Weighted cluster bounds for the Hubbard model with exchange on the Shastry–Sutherland lattice at n = 1

Spin-½ electrons move on an infinite two-dimensional lattice with sites A, B, C and D in each cell. Each cell's bonds, with the far end's cell offset in brackets, are of two types:
  α (sides): A–B, A–C, B–D, C–D, B–A(1,0), D–C(1,0), C–A(0,1), D–B(0,1), with t = 1, J = 1
  β (dimers): A–D, B–C(1,−1), with t = 2, J = 4
Each site has five bonds.

  H = Σ_bonds [−t T_ij + J S_i·S_j] + Σ_sites U d_i,

with T_ij = Σ_σ (c†_iσ c_jσ + h.c.), n_i = n_i↑ + n_i↓, d_i = n_i↑ n_i↓ and S_i the spin at i. Here U = 2. There is n = 1 electron per site, and e is the ground-state energy per site. How well do clusters of 2 to 8 sites bound e from below?

Bounds are rounded outwards (lower ones down, upper ones up), and levels are rounded down unless marked “about”. Unless stated otherwise, gaps and percentages come from the printed numbers.

Single bonds. Sharing each site's terms equally among its bonds writes H as a sum of two-site operators h.
  α, 8 per cell: h = −T_12 + S_1·S_2 + 0.4(d_1 + d_2). Its covalent and even ionic singlets form [[−0.75, −2], [−2, 0.4]]. With N = 0 to 4 electrons the lowest levels are 0, −1, −0.175 − 0.325√41 ≥ −2.2561, −0.6 and 0.8.
  β, 2 per cell: h = −2 T_12 + 4 S_1·S_2 + 0.4(d_1 + d_2). Its covalent and even ionic singlets form [[−3, −4], [−4, 0.4]]. The levels are 0, −2, −1.3 − 0.1√1889 ≥ −5.6463, −1.6 and 0.8.
The minima add, so e ≥ [8 × (−2.2561) + 2 × (−5.6463)]/4 ≥ −7.3354.

Upper bounds come from trial states. Uncorrelated sites, filled at random so as to minimize just the on-site terms, have energy 0. A Hartree–Fock state with no appreciable local spins and about equal densities on all sites gives e ≤ −2.5584. Separate strips holding 13/15 of the bonds, in matrix-product states of bond dimension 120, give e ≤ −2.8054. A gap is the distance from a lower bound to −2.8054, relative to the energy 2.8054 gained over the uncorrelated sites.

Anderson's clusters. Averaging a ground state over the lattice's symmetries keeps its energy and gives equivalent terms equal means. All sites are equivalent. So if a cluster operator h has the same total coefficient, for each type of term, as one cell of H − μ Σ n_i, then 4e − 4μ = ⟨h⟩, which is at least the lowest level λ of h over all sectors of particle number and Sᶻ. Each bound has its own best μ, and a cluster's means refer to a mixture of the lowest states of h with the right density. The table gives the lower bound on e when each total is shared equally, and when the shares are optimized. Sites are named by position, so B10 is site B of cell (1,0).
row | sites | shape | bonds | largest sector | equal weights | optimized | gap | seconds
(a) | A00 B00 D00 | triangle | 2α 1β | 9 | −3.3921 | −3.3063 | 18% | 0.1
(b) | A01 B01 D01 C10 | triangle, one dangling site | 2α 2β | 36 | −3.6590 | −3.2823 | 17% | 0.2
(c) | A00 B00 C00 D00 | two triangles | 4α 1β | 36 | −3.4515 | −3.1292 | 12% | 0.1
(d) | A00 B00 D00 B01 C10 | two triangles | 4α 2β | 100 | −3.2888 | −3.1527 | 12% | 0.3
(e) | A00 B00 C00 D00 B01 | two triangles, one dangling site | 5α 1β | 100 | −3.3326 | −3.0917 | 10% | 0.3
(f) | A01 B01 D01 B02 C10 C11 | two triangles, one dangling site | 4α 3β | 400 | −3.4570 | −3.1514 | 12% | 1
(g) | A00 B00 C00 D00 B01 C10 | three triangles | 6α 2β | 400 | −3.4441 | −3.0745 | 9.6% | 0.6
(h) | A01 B01 D01 B02 C10 A11 C11 | three triangles, 4-ring | 7α 3β | 1225 | −3.2446 | −3.1329 | 12% | 3
(i) | B01 C10 A11 B11 C11 D11 B12 | three triangles, one dangling site | 7α 2β | 1225 | −3.4139 | −3.0385 | 8.3% | 2
(j) | A01 B01 D01 B02 C10 A11 C11 D11 | four triangles, 4-ring | 8α 4β | 4900 | −3.1577 | −3.1253 | 11% | 9
(k) | B01 C10 A11 B11 C11 D11 B12 C21 | four triangles | 8α 3β | 4900 | −3.4181 | −3.0024 | 7.0% | 5
With equal weights (b), (c), (f), (g), (i) and (k) each lose to some smaller cluster. Optimized, (c) with 4 sites beats every equal-weight row. At equal size, optimized (i) beats (h) and (k) beats (j) despite having fewer bonds.

Number the sites as listed, from 1. Row (a) has bonds α 12 23, β 13. Its optimized weights, at μ = 3.85, round to
  h = −8(T_12 + T_23)/2 − 4 T_13 + 8(S_1·S_2 + S_2·S_3)/2 + 8 S_1·S_3 + 3.66(d_1 + d_3)/2 + 4.34 d_2 − 10.67(n_1 + n_3)/2 − 4.73 n_2.
With 0, 1, 2, … electrons the lowest levels are about 0.00, −13.14, −28.632, −28.624, −28.619, −25.54, −22.80. The proved minimum gives e ≥ [−28.6324 + 3.85 × 4]/4 = −3.3081. A separate certificate, not shown, has less rounded coefficients, and its own minimum over all particle numbers gives −3.3063.

Row (e) has bonds α 12 13 24 34 45, β 14. Its optimized weights, at μ = 3.85, round to
  h = −3.49(T_12 + T_13)/2 − 3.91(T_24 + T_34)/2 − 0.6 T_45 − 4 T_14 + 1.93(S_1·S_2 + S_1·S_3)/2 + 5.01(S_2·S_4 + S_3·S_4)/2 + 1.06 S_4·S_5 + 8 S_1·S_4 + 3.51 d_1 + 1.66(d_2 + d_3)/2 + 2.78 d_4 + 0.05 d_5 − 7.43 n_1 − 1.04(n_2 + n_3)/2 − 7.02 n_4 + 0.09 n_5.
The levels are about 0.00, −12.39, −27.10, −27.62, −27.762, −27.767, −27.773, −27.13, −26.76, −24.54, −22.80. The proved minimum gives e ≥ [−27.7726 + 3.85 × 4]/4 ≥ −3.0932. A separate certificate with less rounded coefficients gives −3.0917.

Row (g) has bonds α 12 13 24 34 45 46, β 14 56. Its optimized weights, at μ = 3.44, round to
  h = −2.84(T_12 + T_13)/2 − 3.91(T_24 + T_34)/2 − 1.25(T_45 + T_46)/2 − 4 T_14 + 1.52(S_1·S_2 + S_1·S_3)/2 + 4.1(S_2·S_4 + S_3·S_4)/2 + 2.38(S_4·S_5 + S_4·S_6)/2 + 7.84 S_1·S_4 + 0.16 S_5·S_6 + 3.01 d_1 + 1.52(d_2 + d_3)/2 + 3.43 d_4 + 0.04(d_5 + d_6)/2 − 6.35 n_1 − 0.74(n_2 + n_3)/2 − 6.57 n_4 − 0.1(n_5 + n_6)/2.
The levels are about 0.00, −11.53, −25.24, −25.61, −25.82, −26.055, −26.058, −26.063, −26.062, −25.33, −24.26, −21.55, −19.52. The proved minimum gives e ≥ [−26.0630 + 3.44 × 4]/4 ≥ −3.0758. A separate certificate with less rounded coefficients gives −3.0745.

Row (k) has bonds α 13 23 34 35 46 56 67 68, β 12 36 78. In its certificate, at μ = 2.27, h is the sum over rows of the coefficient times the average of the operators.
operators | equal share | mean at equal shares (uncertified) | optimized coefficient, rounded
T_ij on α bonds, total −8:
  T_13, T_23, T_67, T_68 | 1/2 | 0.53 | −5.07
  T_34, T_35, T_46, T_56 | 1/2 | 0.87 | −2.93
T_ij on β bonds, total −4:
  T_12, T_78 | 2/3 | 1.68 | −0.87
  T_36 | 1/3 | 1.20 | −3.13
d_i, total 8:
  d_1, d_2, d_7, d_8 | 1/2 | 0.12 | 2.3
  d_3, d_6 | 1/4 | 0.12 | 4.79
  d_4, d_5 | 1/4 | 0.40 | 0.91
S_i·S_j on α bonds, total 8:
  S_1·S_3, S_2·S_3, S_6·S_7, S_6·S_8 | 1/2 | −0.03 | 2.66
  S_3·S_4, S_3·S_5, S_4·S_6, S_5·S_6 | 1/2 | −0.08 | 5.34
S_i·S_j on β bonds, total 8:
  S_1·S_2, S_7·S_8 | 2/3 | −0.49 | 1.08
  S_3·S_6 | 1/3 | −0.20 | 6.92
n_i, total −9.08:
  n_1, n_2, n_7, n_8 | 1/2 | 0.94 | −3.86
  n_3, n_6 | 1/4 | 0.79 | −4.76
  n_4, n_5 | 1/4 | 1.33 | −0.46
The levels are about 0.00, −6.49, −14.91, −16.80, −18.76, −19.78, −20.87, −21.090, −21.089, −21.090, −21.086, −21.088, −21.03, −20.44, −19.87, −13.99, −10.16. The proved minimum gives e ≥ [−21.0905 + 2.27 × 4]/4 ≥ −3.0027. A separate certificate with less rounded coefficients gives −3.0024. Equal weights let ⟨n_4⟩ exceed ⟨n_3⟩ by 0.54, and the optimum brings both to about 1.00.

Reweighting (k) gains 0.4157, or 68% of its gap at equal weights. By the unrounded bounds of separate runs, reweighting only n_i gives 52% of that gain, only S_i·S_j gives 48%, only T_ij gives 40% and only d_i gives 35%. Reweighting all but n_i gives 93%, all but S_i·S_j gives 83%, all but T_ij gives 89% and all but d_i gives 98%.

The gap 0.1970 of (k) splits among the terms of H by the difference of their uncertified means:
term | coefficient per site | mean in the bound | in the best trial state | part of the gap
T_ij on α bonds | −2 | 0.445 | 0.200 | 0.490
T_ij on β bonds | −1 | 1.543 | 1.640 | −0.097
d_i | 2 | 0.157 | 0.134 | −0.046
S_i·S_j on α bonds | 2 | −0.024 | −0.004 | 0.040
S_i·S_j on β bonds | 2 | −0.418 | −0.513 | −0.190

Result: −3.0024 ≤ e ≤ −2.8054, a gap of 7.0%. The lower bound comes from the separate certificate for row (k). The best mean-field energy found, −2.5584, is too high by 0.2470 to 0.4440.